Classical Heisenberg spins on the sawtooth chain, with J₁, J₂, J₃ and J₄′

The infinite sawtooth chain has sites (0,0) of type A and (1,1) of type B, repeated with period (2,0), with metric R² = x² + y². Each site has a classical unit vector S in three dimensions, and H = Σ J Sᵢ·Sⱼ, counting each pair once, with couplings labelled by symmetry class.

class | R² | example | pairs per site
1 | 2 | (0,0) to (1,1), A–B | 1
2 | 4 | (0,0) to (2,0), A–A | 1/2
3 | 10 | (0,0) to (3,1), A–B | 1
4′ | 16 | (−3,1) to (1,1), B–B | 1/2

Bound the ground-state energy per site, E₀, for (J₁, J₂, J₃, J₄′) = (8, 3, −1, 1), (−5, −2, 1, 1), (−12, −3, −6, 4) and (20, 19, 11, 9).

Decimal bounds are rounded outwards (lower ones down, upper ones up). Gaps come from the printed bounds.

The Luttinger–Tisza method relaxes |S| = 1 on every site to ⟨|S|²⟩ = 1 on average. The energy is then a quadratic form in Fourier modes, so E₀ ≥ min λ(k), where λ is the lowest eigenvalue of Λ = ½ Σ J e^(ik·r), summed over the separations r from one sublattice to another. Here k·r = ux, and the sublattices are those of (0,0) and (1,1). The nonzero upper entries are
Λ₁₁ = J₂ cos 2u
Λ₁₂ = J₁ cos u + J₃ cos 3u
Λ₂₂ = J₄′ cos 4u

Symmetric points of the zone, with some exact eigenvalues, are:
k₁ = 0°
k₂ = 90°: −J₂, J₄′

For (8, 3, −1, 1), in terms of each class's mean C = ⟨Sᵢ·Sⱼ⟩, the energy per site is E = 8C₁ + (3/2)C₂ − C₃ + (1/2)C₄′ ≥ −11. A squared sum of the spins a, b, c, … of a cluster is never negative, and averaging it over the cluster's symmetry images constrains these means. Brackets give the classes of its pairs. Elaborate squares can do better than simple ones, but are listed only where they match the best bound from λ.
On the right triangle a (0,0), b (2,0), c (1,1) [ac, bc in class 1; ab in 2], ⟨|a + b + 2c|²⟩ = 6 + 8C₁ + 2C₂, so L₁ = 3 + 4C₁ + C₂ ≥ 0.
On the sites of L₁, L₂ = ⟨|a + b + c|²⟩ = 3 + 4C₁ + 2C₂ ≥ 0.
On the triangle a (−2,0), b (0,0), c (1,1) [bc in 1; ab in 2; ac in 3], L₃ = ⟨|b + c − a|²⟩ = 3 + 2C₁ − 2C₂ − 2C₃ ≥ 0. So E + 29/4 = L₁ + (3/4)L₂ + (1/2)L₃ + (1/2)(1 + C₄′) ≥ 0.
In floating point, λ = −5.0711, −3 at the symmetric points. The least found is −6.8986, at k = 42.7°. A grid of N steps along each reciprocal period misses at most B(2π/N)²/8, where B sums bounds on Λ's second derivatives in those phases. With B = 33/4, the grids N = 8, 64, 8192 (refined only where needed, in interval arithmetic) have the least λ = −6.8836, −6.8977, −6.89856, and so prove E₀ ≥ −7.52, −6.9077, −6.8986. The eigenvector there would need |S|² = (0.91, 1.09) on the sublattices.
Lyons and Kaplan fix ⟨|S|²⟩ on each type of site, so a shift of Λ’s diagonal that sums to zero costs unit spins nothing. Adding −11/19 on A and 11/19 on B lifts the least λ to −6.8712, at k = 43.4°. With B = 33/4, the grid N = 8192 has the least λ = −6.8712, and so proves E₀ ≥ −6.8713.
Coplanar spins at azimuth k·r + φ on the site at r (one φ for each sublattice), with k = 43.4°, φ = (0°, 180°), all at polar angle 90° (as whenever none is given), have C = (−0.726575, 0.055822, 0.645458, −0.993768) and E ≤ −6.8712. So −6.8713 ≤ E₀ ≤ −6.8712. Relative to the size of the upper bound, the gaps were 60% (bonds), 5.5% (squares), 0.40% (Luttinger–Tisza) and 0.0015% (Lyons–Kaplan, all from the grid and rounding).

For (−5, −2, 1, 1), E = −5C₁ − C₂ + C₃ + (1/2)C₄′ ≥ −15/2.
On the sites of L₃, ⟨|2b − a − c|²⟩ = 6 − 4C₁ − 4C₂ + 2C₃, so L₄ = 3 − 2C₁ − 2C₂ + C₃ ≥ 0.
On (0,0), (−3,1), (1,1) [ac in 1; ab in 3; bc in 4′], L₅ = ⟨|b + c − a|²⟩ = 3 − 2C₁ − 2C₃ + 2C₄′ ≥ 0.
On the sites of L₃, L₆ = ⟨|a − b + c|²⟩ = 3 − 2C₁ − 2C₂ + 2C₃ ≥ 0.
On the sites of L₁, ⟨|a + b − 2c|²⟩ = 6 − 8C₁ + 2C₂, so L₇ = 3 − 4C₁ + C₂ ≥ 0. So E + 27/5 = (1/5)L₄ + (1/4)L₅ + (13/20)L₆ + (7/10)L₇ ≥ 0.
Here λ = −4.7720, 1 at the symmetric points. The least found is −5.0929, at k = 32.1°. With B = 15/2, the grids N = 8, 64, 8192 have the least λ = −5.0024, −5.0912, −5.0929, and so prove E₀ ≥ −5.59, −5.1003, −5.0930.
Adding 1/10 on A and −1/10 on B lifts the least λ to −5.0915, at k = 32.5°. With B = 15/2, the grid N = 8192 has the least λ = −5.091498, and so proves E₀ ≥ −5.0915.
Coplanar spins with k = 32.5°, φ = (0°, 0°) have C = (0.84339, 0.42262, −0.13053, −0.64279) and E ≤ −5.0914. So −5.0915 ≤ E₀ ≤ −5.0914. The gaps were 47% (bonds), 6.1% (squares), 0.031% (Luttinger–Tisza) and 0.0020% (Lyons–Kaplan, all from the grid and rounding).

For (−12, −3, −6, 4), E = −12C₁ − (3/2)C₂ − 6C₃ + 2C₄′ ≥ −43/2.
On the sites of L₅, ⟨|2a − b − c|²⟩ = 6 − 4C₁ − 4C₃ + 2C₄′, so L₈ = 3 − 2C₁ − 2C₃ + C₄′ ≥ 0. So E + 35/2 = 2L₈ + 8(1 − C₁) + (3/2)(1 − C₂) + 2(1 − C₃) ≥ 0.
Here λ = −17.8371, 3 at the symmetric points. The least found is −17.8371, at k₁. That is weaker than the bound so far. The eigenvector at 0° would need |S|² = (1.19, 0.81) on the sublattices.
Adding 7/2 on A and −7/2 on B lifts the least λ to −35/2, at k₁.
Collinear spins with k = 0°, φ = (0°, 0°) have C = (1, 1, 1, 1) and E = −35/2. So E₀ = −35/2. The gaps were 23% (bonds) and 0 (squares).

For (20, 19, 11, 9), E = 20C₁ + (19/2)C₂ + 11C₃ + (9/2)C₄′ ≥ −45.
On a (0,0), b (2,0), c (−1,1), d (3,1) [ac, bd in 1; ab in 2; ad, bc in 3; cd in 4′], ⟨|a + b + c + d|²⟩ = 4 + 4C₁ + 2C₂ + 4C₃ + 2C₄′, so L₉ = 2 + 2C₁ + C₂ + 2C₃ + C₄′ ≥ 0. So E + 75/4 = (1/2)L₁ + (7/4)L₂ + (11/2)L₉ + (1 − C₄′) ≥ 0.
Here λ = −17.4006, −19 at the symmetric points. The least found is −19, at k₂. That is weaker than the bound so far. The eigenvector at 90° would need |S|² = (2, 0) on the sublattices.
Adding 19/14 on A and −19/14 on B lifts the least λ to −17.6454, at k = 4.1°. With B = 263/4, the grid N = 8192 has the least λ = −17.6454, and so proves E₀ ≥ −17.6455.
Collinear spins with k = 0°, φ = (0°, 180°) have C = (−1, 1, −1, 1) and E = −17. Coplanar spins with k = 90°, φ = (0°, 180°) and polar angles (144.7°, 0°) have C = (−0.816138, 0.332161, −0.816138, 1) and E ≤ −17.6447. So −17.6455 ≤ E₀ ≤ −17.6447. The gaps were 155% (bonds), 6.3% (squares) and 0.0045% (Lyons–Kaplan).